The shared proton in the enol of 2-nitromalonaldehyde

In the enol of 2-nitromalonaldehyde (SMILES O=C/C(=C\O)[N+](=O)[O-]), let x be the part of the nuclei's displacement that changes sign when the proton moves from one O to the other, and y the accompanying part that does not, in mass-weighted units of 0.358 and 0.473 √u Å. In cm⁻¹, on the whole plane,

H = −131 ∂²/∂x² − 75.3 ∂²/∂y² + V(x) + 1950(y − x²)², V = −1706.5x² + 952.5x⁴.

The surface was fitted to MP2/def2-TZVP energies near the valley, for |x| ≤ 1 (rms error 40 cm⁻¹); the rounded numbers define H. With other modes frozen and an approximate barrier, its splittings can be far from the molecule's. Bound the lowest levels that are even and odd in x, E₀ and E₁, and δ = E₁ − E₀. All claims are about this model, not about experiment.

Bounds, including intermediate ones, derived ones and any figure marked "at least", are rounded outwards (lower ones down, upper ones up). Percentages and values of δ come from the printed numbers.

The valley y = x² has minima of −764.3 at x = ±0.946. At each x, the motion in y is an oscillator with ground energy √(75.3·1950) ≥ 383.190. Replacing it by that number lowers H (Brattsev and Epstein's form of the Born–Oppenheimer bound). The remaining −131 d²/dx² + V has certified levels above −268.475 and −87.906, so E₀ and E₁ are at least 114.715 and 295.284.

The same oscillator state, f(x)exp(−a(y − x²)²/2) with a = √(1950/75.3), gives Born and Huang's upper bounds. Its dependence on x adds 2·131·ax² ≤ 1333.3x² to V, and the levels are at most 576.855 and 1164.753. Holding the Gaussian at y = 0.28 instead turns V into 152.88 − 2798.5x² + 2902.5x⁴, and gives 407.466 and 828.145.

For a convergent lower bound, set aside 0.2 of the spring as a fixed oscillator:

1950(y − x²)² = 390(y − 0.28)² + 1560S² − (390/0.8)(x² − 0.28)², S = y − 0.28 − (x² − 0.28)/0.8.

V plus the negative term is about −14620.62 + 3774.5x² + 465(x² − 5.6)². So H is two oscillators, with quanta 1406.4 and 342.74, plus squares. Bazley and Fox's S² ≥ SPS, with P the projector on products of N states in x, of one parity, and L in y, and the like for the other square, leaves a finite matrix. The upper ends are Ritz values in (N + 1) × (L + 1) states. Past 8 × 6, each row is the tightest on E₀ of three sizes tried.

N × L | E₀ | E₁ | δ | time
3 × 2 | [−4684, 354] | [−3299, 623] | [−3653, 5307] | 20 ms
4 × 3 | [−1597, 341] | [−268, 595] | [−609, 2192] | 30 ms
6 × 4 | [319, 333] | [565, 589] | [232, 270] | 30 ms
8 × 6 | [328.9, 330.5] | [584.0, 585.9] | [253.5, 257.0] | 40 ms
8 × 11 | [330.098, 330.118] | [585.519, 585.543] | [255.401, 255.445] | 60 ms
11 × 15 | [330.11365, 330.11389] | [585.53866, 585.53890] | [255.42477, 255.42525] | 200 ms

This passes the adiabatic lower bound at 6 × 4. Relative to the zero-point energy 1090, that bound is off by 20%, Born and Huang's by 23% and the fixed Gaussian's by 7.1%. For this model of the enol of 2-nitromalonaldehyde, the best bounds above give 255.42477 ≤ δ ≤ 255.42525. Differences of one-sided bounds are not bounds: the valley alone gives δ ≈ 180.569 (too low), Born and Huang's state gives δ ≈ 587.898 (too high) and the fixed Gaussian gives δ ≈ 420.679 (too high). E₀ lies below the saddle's energy plus the zero-point energy in y, by at least 53.

Gaps and ratios use the printed bounds unless stated. Intermediate decimals and uncertified values are each rounded from full precision.